Using the spin of an open shell in a 2-RDM bound: 7 electrons in 6 orbitals of nitrogen difluoride with its F1–N and N–F3 bonds stretched to 1.80 Å

Nitrogen difluoride (F₂N, SMILES F[N]F, with its heavy atoms numbered from the left), with its F1–N and N–F3 bonds stretched from 1.33 to 1.80 Å. We keep 7 electrons in 6 localized ROHF/6-31G orbitals of the doublet, and freeze the other 18. Filled in the mean field: 1 = p(F3), 2 = σ(F1–N), 3 = σ(N–F3). Half filled: 4 = p(N). Empty: 5 = σ*(F1–N), 6 = σ*(N–F3).

H = Σ h_pq E_pq + ½ Σ (pq|rs)(E_pq E_rs − δ_qr E_ps), where E_pq = a_p†a_q + b_p†b_q, and a and b annihilate up and down electrons. Our bounds are for this finite model, defined by these rounded integrals, with h_pq = h_qp, (pq|rs) = (qp|rs) = (rs|pq) and all others zero. Repulsion integrals under 4 were replaced by their mean field. All energies are in millihartree.
h11 = −3522, h22 = −2810, h33 = −3582, h44 = −2982, h55 = −2698, h66 = −3215, h14 = 33, h23 = −24, h25 = 322, h26 = −46, h35 = −8, h36 = 233, h56 = 30
(11|11) = 902, (11|22) = 223, (11|33) = 625, (11|44) = 287, (11|55) = 250, (11|66) = 518, (22|22) = 635, (22|33) = 307, (22|44) = 435, (22|55) = 582, (22|66) = 364, (33|33) = 635, (33|44) = 435, (33|55) = 364, (33|66) = 582, (44|44) = 751, (44|55) = 547, (44|66) = 547, (55|55) = 615, (55|66) = 450, (66|66) = 615
(13|13) = 32, (14|14) = 10, (16|16) = 20, (23|23) = 6, (24|24) = 14, (25|25) = 229, (26|26) = 11, (34|34) = 14, (35|35) = 11, (36|36) = 229, (45|45) = 28, (46|46) = 28, (56|56) = 21
(11|14) = −64, (11|23) = −5, (11|25) = −43, (11|26) = 14, (11|35) = 12, (11|36) = −247, (11|56) = −10, (22|14) = 18, (22|25) = 103, (22|26) = −6, (22|35) = −15, (22|36) = 92, (22|56) = −5, (33|14) = −20, (33|25) = −92, (33|26) = 15, (33|35) = 6, (33|36) = −103, (33|56) = −5, (44|14) = 37, (44|23) = 13, (44|25) = −172, (44|26) = 4, (44|35) = −4, (44|36) = 172, (44|56) = 14, (55|14) = 24, (55|23) = 6, (55|25) = −10, (55|26) = −4, (55|35) = −11, (55|36) = 131, (55|56) = 4, (66|23) = 6, (66|25) = −131, (66|26) = 11, (66|35) = 4, (66|36) = 10, (66|56) = 4
(13|16) = −23, (13|46) = 7, (14|25) = −10, (14|36) = 40, (23|25) = −11, (23|26) = 7, (23|35) = −7, (23|36) = 11, (23|56) = −9, (24|45) = −19, (25|26) = −9, (25|35) = −4, (25|36) = −58, (25|56) = −10, (26|35) = −9, (26|36) = −4, (26|56) = −13, (34|46) = 19, (35|36) = −9, (35|56) = 13, (36|56) = 10

How cheaply can we narrow the window on the energy E of the lowest doublet, and how much comes from its spin alone? The variational 2-RDM (two-electron reduced density matrix) lower bound, or bootstrap, is a semidefinite program. Its unknowns are the one- and two-body moments (expectation values), and it minimizes ⟨H⟩ under conditions that the true state meets. The moments that it finds, the minimizer, need not be those of any state. They can be taken real, and averaged over spin rotations and the changes of orbitals' signs that leave H unchanged. For an open shell, averaging over rotations makes the program smaller but the bound weaker. We start with the sum rules ⟨N⟩ = 7, ⟨E_pq N⟩ = 7⟨E_pq⟩ and ⟨S²⟩ = ¾, and with ⟨O†O⟩ ≥ 0 for every O that removes two electrons (the P condition), adds two (Q) or moves one (G). Our plan from the start is to take the state with Sz = S in place of the average over rotations. In the first step we compare that with some cheap conditions, and then we set a target for the gap. At each later step we try further conditions, going on to larger ones, up to a limit, if none gains much. We shortlist them by their results, and from that list keep the cheapest that meets the target, or else the cheapest that gains at least three quarters as much as the best.

For orbital 1, say, α1 = a1†a1, β1 = b1†b1, α1′ = 1 − α1, n1 = E11, m1 = 2 − n1, q1 = n1 − 1, S1 is its spin, and z1, s1 and d1 project on zero, single and double occupation. A configuration lists the number of electrons in each orbital. The upper bound comes from a truncated configuration-interaction (CI) trial state, here CI with a fixed number of electrons in each group of orbitals (3 in {1,4}, 2 in {2,5}, 2 in {3,6}), at −13967.71. Its main configurations, with their weights rounded down, are 222100 80.1%, 202120 6.8%, 220102 6.6%, 212110 2.1%, 221101 2.0%, 211111 0.62%. We build several such states with the help of full CI, which is affordable here, and pick one with a small error. Full CI also guides the search, by showing how much is left to gain. Numbers are computed in floating point unless they are called proved. Proved bounds are rounded outwards. Unproved energies and gains can be off by 1 in their last digit, as we round them so that they add up. Working uses the printed numbers, an expectation value given without working uses the unrounded moments, and a 0 may be a small number rounded.

Step 1. P, Q and G give −13983.48, which leaves a gap of 15.77. We show a few of the moments, rounded, in units of 10⁻⁴. We mostly pick ones that differ a lot from the trial state's, or that a test below depends on.
moment | meaning | trial state | minimizer
d5 | σ*(F1–N) doubly occupied | 754 | 971
q4 | excess electrons in p(N) | 72 | −132
m1q4 | holes in p(F3) times excess electrons in p(N) | 72 | 180
S2·S4 | spin correlation of σ(F1–N) and p(N) | −165 | −12
S2·S6 | spin correlation of σ(F1–N) and σ*(N–F3) | 0 | 57
S4·S5 | spin correlation of p(N) and σ*(F1–N) | −31 | 162
E63 | an electron from σ(N–F3) to σ*(N–F3) | 417 | 385
Against the trial state, the minimizer changes the terms of H that move no electrons by +21.4. Among the others, it saves most on moving an electron from σ(N–F3) to σ*(N–F3) (−11.4), then a pair from σ(F1–N) to σ*(F1–N) (−7.6), then two electrons from σ(F1–N) and σ(N–F3) to σ*(F1–N) and σ*(N–F3) (−7.2).

In this step we search separately for inequalities that involve the total spin, and reserve up to two numbered tests for them, even if other kinds of test promise more. To find the other numbered tests, we scan thousands of simple inequalities and equations at the minimizer, and pick a few that it breaks, favouring short ones with a large estimated gain.

(1) Let T = S5 + S6, the spin of σ*(F1–N) and σ*(N–F3), and R = S − T. They must couple to spin ½, so T·S = ½(S² + T² − R²) is 0 if T² = 0, and otherwise has these ranges: T² = ¾, −¼ to ¾; T² = 2, −½ to 1. So T² − T·S ≥ 0.
⟨T·R⟩ = ⟨S1·S5 + S2·S5 + S3·S5 + S4·S5 + S1·S6 + S2·S6 + S3·S6 + S4·S6⟩ = −32 + (−12) + (−4) + 162 + (−2) + 57 + (−34) + (−29) = 106
With T·S = T² + T·R, ⟨T² − T·S⟩ = ⟨−T·R⟩ = −106, which is impossible. The trial state gives 42. Mixing in 106/148 ≈ 72% of the trial state would repair it, so alone it can close at most that much of the gap.

(2) The spin of p(N) can couple to σ*(F1–N) only while that holds one electron, and S4·S5 is −¾ in a singlet and ¼ in a triplet. So S4·S5 ≤ ¼ s5.
⟨¼ s5 − S4·S5⟩ = ¼(82) − 162 = −141.5, which is impossible. The trial state gives 104. So alone it can close at most 141.5/245.5 ≈ 58% of the gap.

(3) X = m1 − q4, or 3 less the electrons in p(F3) and p(N), takes integer values, so X² ≥ X.
⟨X⟩ = ⟨m1 − q4⟩ = 230 − (−132) = 362
⟨X²⟩ = ⟨1 + m1 + 2 z1 − s4 − 2 m1q4⟩ = 10000 + 230 + 2(5) − 9810 − 2(180) = 70
⟨½X(X − 1)⟩ = ½(70) − ½(362) = −146, which is impossible. The trial state gives 0.

Erdahl's T1 condition is ⟨O†O + OO†⟩ ≥ 0 for any sum O of products of three annihilators. The three-body terms cancel. T2 is like T1, but for products of a creator followed by two annihilators. Braces limit O to some orbitals. Three sets in braces give the orbitals for each of O's three factors. Doublet or quartet limits O to that spin. We can ask that a few orbitals have a positive reduced density matrix, with only the electron numbers and spins that the other orbitals can complete. Its higher moments are new unknowns, shared with any other condition on those orbitals.
A condition's cost is its number of Lagrange multipliers: one for an equation or inequality, and r(r + 1)/2 for each spin block with r rows, which makes 2034 for P, Q and G. Its least eigenvalue is that of its matrix at the current minimizer, in the moments' units, with a row for each distinct product of operators. Its gain is the rise in the bound when we add it and solve again. A density matrix has a row for each allowed state. Higher moments are chosen to make the least eigenvalue as large as possible, even where kept conditions share them.
Instead of averaging over rotations, we can take the member |ψ⟩ of the multiplet with Sz = S. Its up and down moments are then separate unknowns, the sum rules say that N↑ − 4, N↓ − 3 and S₊ = Σ a_p†b_p annihilate it, and each block has one change in Sz instead of one spin.
To search for good orbitals for a type of condition, we estimate the gains of many choices, solve with up to three of the most promising, and list the best. Other candidates may just take the orbitals of a numbered test. In all we solve with 14 conditions, and list 11.
condition | cost | least eigenvalue | gain
(1) alone | 1 | – | 0.19
(2) alone | 1 | – | 0.31
(3) for every choice of orbitals | 15 | – | 0.64
(1) for every choice of orbitals | 15 | – | 0.21
density matrix of {1,4} | 15 | −18 | 0.54
(2) for every choice of orbitals | 30 | – | 0.32
T2 on {2,5}†{1,4}{2,5} | 172 | −431 | 3.43
T1 on {2,5}{2,5}{1,2,3,4,6} | 181 | −358 | 4.50
T1 on {1,2,4,5} | 220 | −358 | 3.79
quartet T2 on {2,3,5,6} | 300 | −128 | 0.97
P, Q and G for Sz = S | 5772 | – | 7.46
Taking Sz = S gains most in this table, but we put a low cap on the others' cost. Adding all of T1 instead would gain 9.58 at a cost of 2695. As planned, we take Sz = S from now on, and the gap falls to 8.31. We set a target of 3.

Step 2.
moment | meaning | trial state | minimizer
m1 | holes in p(F3) | 72 | 197
q4 | excess electrons in p(N) | 72 | 12
m2n5 | holes in σ(F1–N) times electrons in σ*(F1–N) | 3309 | 3590
α1 − β1 | spin density of p(F3) | 71 | 179
α4 − β4 | spin density of p(N) | 9411 | 9266

(4) X = α4 + β4 − β1′ takes integer values, so X(X − 1) ≥ 0.
⟨½X(X − 1)⟩ = ⟨β1′ − β1′α4 − β1′β4 + α4β4⟩ = 188 − 136 − 148 + 43 = −53, which is impossible. The trial state gives 0.5.

(5) In a doublet, the spins of σ(N–F3) and σ*(N–F3) are correlated equally along every axis, since 3 S3z S6z − S3·S6 has spin 2, which can't couple ½ to ½.
⟨3 S3z S6z − S3·S6⟩ = ⟨−½ α3′α6 + ½ β3′α6 + ½ α3′β6 + a3†b6†b3a6 − ½ β3′β6⟩ = −½(954) + ½(911) + ½(785) + 1 − ½(854) = −55, which is impossible.

(6) X = n5 − m2, the electrons in σ(F1–N) and σ*(F1–N) less 2, takes integer values, so X² ≥ X.
⟨X⟩ = ⟨n5 − m2⟩ = 1995 − 1926 = 69
⟨X²⟩ = ⟨α2′ + β2′ + α5 + β5 + 2 α2′β2′ − 2 α2′α5 − 2 β2′α5 − 2 α2′β5 − 2 β2′β5 + 2 α5β5⟩ = 961 + 965 + 1133 + 862 + 2(804) − 2(959) − 2(953) − 2(825) − 2(853) + 2(843) = 35
⟨½X(X − 1)⟩ = ½(35) − ½(69) = −17, which is impossible. The trial state gives 0.

T2′ extends T2 by letting each of its two squares add its own single annihilators, on any of the same orbitals, to O. Spin-resolved P, Q and G count only the part of O|ψ⟩ whose spin equals its Sz = M ≥ 0. With O′ = [S₊, O] and O″ = [S₊, O′], its squared norm is ⟨O†O⟩ − ⟨O′†O′⟩/(2M + 2) + ⟨O″†O″⟩/(2(2M + 2)(2M + 3)). The quadrupole sum rules say that all two-body operators of spin 2 have zero expectation in a doublet.
We solve with 15 conditions, and list 12.
condition | cost | least eigenvalue | gain
(4) alone | 1 | – | 0.23
(6) alone | 1 | – | 0.08
density matrix of {2,5} | 26 | – | 0.11
(4) for every choice of orbitals | 30 | – | 0.26
T1 on {2,4,5} | 92 | −56 | 0.49
quadrupole sum rules | 120 | – | 1.68
density matrix of {2,4,5} | 218 | – | 0.87
T2′ on {3,6}†{2,5}{2,5} | 348 | −144 | 1.45
T1 on {2,5,6}{3,5,6}{3,5,6} | 482 | −148 | 1.98
spin-resolved Q | 786 | −145 | 0.23
spin-resolved P | 786 | −99 | 0.18
spin-resolved G | 3294 | −210 | 1.90
We keep the quadrupole sum rules, and the gap falls to 6.63.

Step 3.
moment | meaning | trial state | minimizer
q4 | excess electrons in p(N) | 72 | 30
n5n6 | electrons in σ*(F1–N) times electrons in σ*(N–F3) | 346 | 666
α1 − β1 | spin density of p(F3) | 71 | 137
α4 − β4 | spin density of p(N) | 9411 | 9366
E23E65 | electrons from σ(N–F3) to σ(F1–N) and from σ*(F1–N) to σ*(N–F3) | 1050 | 1595

(7) This tests the amplitude for moving two electrons from σ(N–F3) to p(F3) and p(N) with the T1 operators u = b1a4b4 and v = a3b3b4, writing (u,v) for ⟨u†v + vu†⟩.
(u,u) = ⟨β1α4β4 + β1′α4′β4′⟩ = ⟨β1′ − β1′α4 − β1′β4 + α4β4⟩ = 145 − 123 − 127 + 60 = −45, which is already impossible
(v,v) = ⟨α3β3β4 + α3′β3′β4′⟩ = ⟨β4 + α3′β3′ − α3′β4 − β3′β4⟩ = 332 + 760 − 63 − 178 = 851
(u,v) = ⟨−a4†b1†b3a3⟩ = −99
For O = 10u + v, (O,O) = 100(−45) + 851 + 20(−99) = −5629, which is impossible. The trial state gives 921.

(8) This tests the amplitude for moving two electrons from σ(N–F3) and σ*(F1–N) to σ(F1–N) and σ*(N–F3) with the T2 operators u = a2†b2a5, v = a3†b3a5, w = a3†b2a6 and x = α4b2.
(u,u) = ⟨α2′β2α5 + α2β2′α5′⟩ = ⟨β2′ − α2′β2′ + α2′α5 − β2′α5⟩ = 955 − 794 + 923 − 944 = 140
(v,v) = ⟨α3′β3α5 + α3β3′α5′⟩ = ⟨β3′ − α3′β3′ + α3′α5 − β3′α5⟩ = 966 − 760 + 144 − 219 = 131
(w,w) = ⟨β2α3′α6 + β2′α3α6′⟩ = ⟨β2′ − β2′α3′ − β2′α6 + α3′α6⟩ = 955 − 159 − 219 + 925 = 1502
(x,x) = ⟨β2α4 + β2′α4⟩ = ⟨α4⟩ = 9698
(u,v) = ⟨−a2†b3†b2a3⟩ = −51
(u,w) = ⟨−a2†a6†a5a3⟩ = −430
(u,x) = ⟨−a5†a2α4⟩ = 1003
(v,w) = ⟨a6†b2†b3a5⟩ = 473
(v,x) = 0
(w,x) = ⟨−a6†a3α4⟩ = −923
For O = 13u − 10v + 6w − x, (O,O) = 169(140) + 100(131) + 36(1502) + 9698 − 260(−51) + 156(−430) − 26(1003) − 120(473) + 20(0) − 12(−923) = −25052, which is impossible. The trial state gives 15189. So alone it can close at most 25052/40241 ≈ 62% of the gap.

We solve with 14 conditions, and list 11.
condition | cost | least eigenvalue | gain
(8) alone | 1 | – | 0.35
(7) with any coefficients | 3 | −55 | 0.24
(8) with any coefficients | 10 | −84 | 0.58
T1 on {4}{1,3}{3,4} | 44 | −55 | 0.24
T1 on {1,4,6} | 92 | −60 | 0.27
density matrix of {3,4,6} | 218 | – | 0.22
T2′ on {3,6}†{2,5}{2,5} | 348 | −113 | 0.81
T1 on {5,6}{2,3,6}{2,5,6} | 440 | −125 | 1.40
spin-resolved P | 786 | −17 | 0.04
spin-resolved Q | 786 | −14 | 0.12
spin-resolved G | 3294 | −45 | 0.66
We keep T1 on {5,6}{2,3,6}{2,5,6}, and the gap falls to 5.23.

Step 4.
moment | meaning | trial state | minimizer
m1 | holes in p(F3) | 72 | 161
α1 − β1 | spin density of p(F3) | 71 | 136
α4 − β4 | spin density of p(N) | 9411 | 9336
E42E54 | electrons from σ(F1–N) to p(N) and from p(N) to σ*(F1–N) | 2393 | 2599
E62E53 | electrons from σ(F1–N) to σ*(N–F3) and from σ(N–F3) to σ*(F1–N) | 851 | 1115
Against the trial state, the minimizer changes the terms of H that move no electrons by +8.3. Among the others, it saves most on moving two electrons from σ(F1–N) and σ(N–F3) to σ*(F1–N) and σ*(N–F3) (−3.0), then an electron from σ(N–F3) to σ*(N–F3) (−2.8), then an electron from σ(F1–N) to σ*(F1–N) (−2.1).

(9) This tests the amplitude for moving an electron from σ(F1–N) to σ*(F1–N) with the T1 operators u = a4b5a6, v = a2b4a6, w = b2a3a4 and x = b4a5a6.
(u,u) = ⟨α4β5α6 + α4′β5′α6′⟩ = ⟨1 − α4 − β5 − α6 + α4β5 + α4α6 + β5α6⟩ = 152
(v,v) = ⟨α2β4α6 + α2′β4′α6′⟩ = ⟨α2′ − α2′β4 − α2′α6 + β4α6⟩ = 1001
(w,w) = ⟨β2α3α4 + β2′α3′α4′⟩ = ⟨α4 + β2′α3′ − β2′α4 − α3′α4⟩ = 8181
(x,x) = ⟨β4α5α6 + β4′α5′α6′⟩ = ⟨1 − β4 − α5 − α6 + β4α5 + β4α6 + α5α6⟩ = 8004
(u,v) = ⟨a4†b5†b4a2⟩ = 401
(u,w) = ⟨a6†b5†b2a3⟩ = 524
(u,x) = ⟨−a4†b5†b4a5⟩ = −26
(v,w) = 0
(v,x) = ⟨a5†a2 − a5†a2β4 − a5†a2α6⟩ = −980
(w,x) = 0
For O = 18u − 8v − w − x, (O,O) = 324(152) + 64(1001) + 8181 + 8004 − 288(401) − 36(524) − 36(−26) + 16(0) + 16(−980) + 2(0) = −19599, which is impossible. The trial state gives 16183.

We solve with 30 conditions, and list 12. From a long list like this one we also drop some at random, but never the best of all.
condition | cost | least eigenvalue | gain
(9) with any coefficients | 10 | −51 | 0.16
T1 on {2,3,5} | 92 | −31 | 0.14
T1 on {4}{2,5}{3,6} | 176 | −75 | 0.34
T2′ on {3,6}†{2,5}{2,5} | 348 | −29 | 0.23
spin-resolved Q | 786 | −17 | 0.22
spin-resolved P | 786 | −11 | 0.04
density matrices of {2,3,5}, {2,4,5}, {2,5,6} and {3,4,6} | 872 | – | 0.90
T1 on {2,3,4,5,6} | 2660 | −78 | 0.93
spin-resolved G | 3294 | −54 | 0.55
all of T1 | 8610 | −86 | 1.37
T2′ on {2,3,5,6} | 9912 | −62 | 1.32
T2′ on {2,3,4,5,6}†{2,5}{3,4,5,6} | 15780 | −121 | 1.69
The last addition has raised the gain of spin-resolved Q from 0.12 to 0.22. We keep all of T1, and the gap falls to 3.86.

Step 5.
moment | meaning | trial state | minimizer
m1 | holes in p(F3) | 72 | 143
n6 | electrons in σ*(N–F3) | 1810 | 1931
α1 − β1 | spin density of p(F3) | 71 | 125
α4 − β4 | spin density of p(N) | 9411 | 9349
E52E63 | electrons from σ(F1–N) to σ*(F1–N) and from σ(N–F3) to σ*(N–F3) | 786 | 986

A triangle inequality says that the probabilities of an occupation pattern on three spin orbitals and of its opposite have a nonnegative sum.
We solve with 9 conditions, and list 7.
condition | cost | least eigenvalue | gain
density matrix of {2,3,5} | 218 | – | 0.23
spin-resolved Q | 786 | −9.1 | 0.11
spin-resolved P | 786 | −3.3 | 0.01
all triangle inequalities | 880 | −1.0 | 0.00
spin-resolved G | 3294 | −17 | 0.22
T2′ on {2,3,5,6}†{2,3}{2,5,6} | 5676 | −13 | 0.31
T2′ on {2,3,4,5,6}†{2,5}{3,4,5,6} | 15780 | −65 | 0.90
We keep T2′ on {2,3,4,5,6}†{2,5}{3,4,5,6}, and the gap falls to 2.96.

That meets the target. All three spin-resolved conditions and the quadrupole sum rules, in place of our additions, would leave 5.88. Leaving out each addition in turn would lose 0.15, 0.00, 0.58 and 0.90. So T1 on {5,6}{2,3,6}{2,5,6}, the costliest that the target can spare, could now be dropped, which would save 440 and leave a gap of 2.96. For comparison, P, Q and G for Sz = S would leave 4.06 with all of T1 at a cost of 8610, or 1.99 with all of T2′ at a cost of 109632.

For the conditions that we kept, the Lagrange multipliers write H as a constant plus terms with nonnegative expectation values (a sum-of-squares certificate, too long to print). Rounding them and the trial state, checking in exact arithmetic and rounding the result outwards proves −13970.67 ≤ E ≤ −13967.70.
Evaluating the certificate in the trial state shows where the remaining gap is, rounded so as to add up: 0.03 in P, 0.56 in Q, 1.06 in G, 0.65 in all of T1 and 0.66 in T2′ on {2,3,4,5,6}†{2,5}{3,4,5,6}. The other conditions have under 0.01 each. Full CI gives −13969.28, so 1.57 of the gap is the trial state's own error.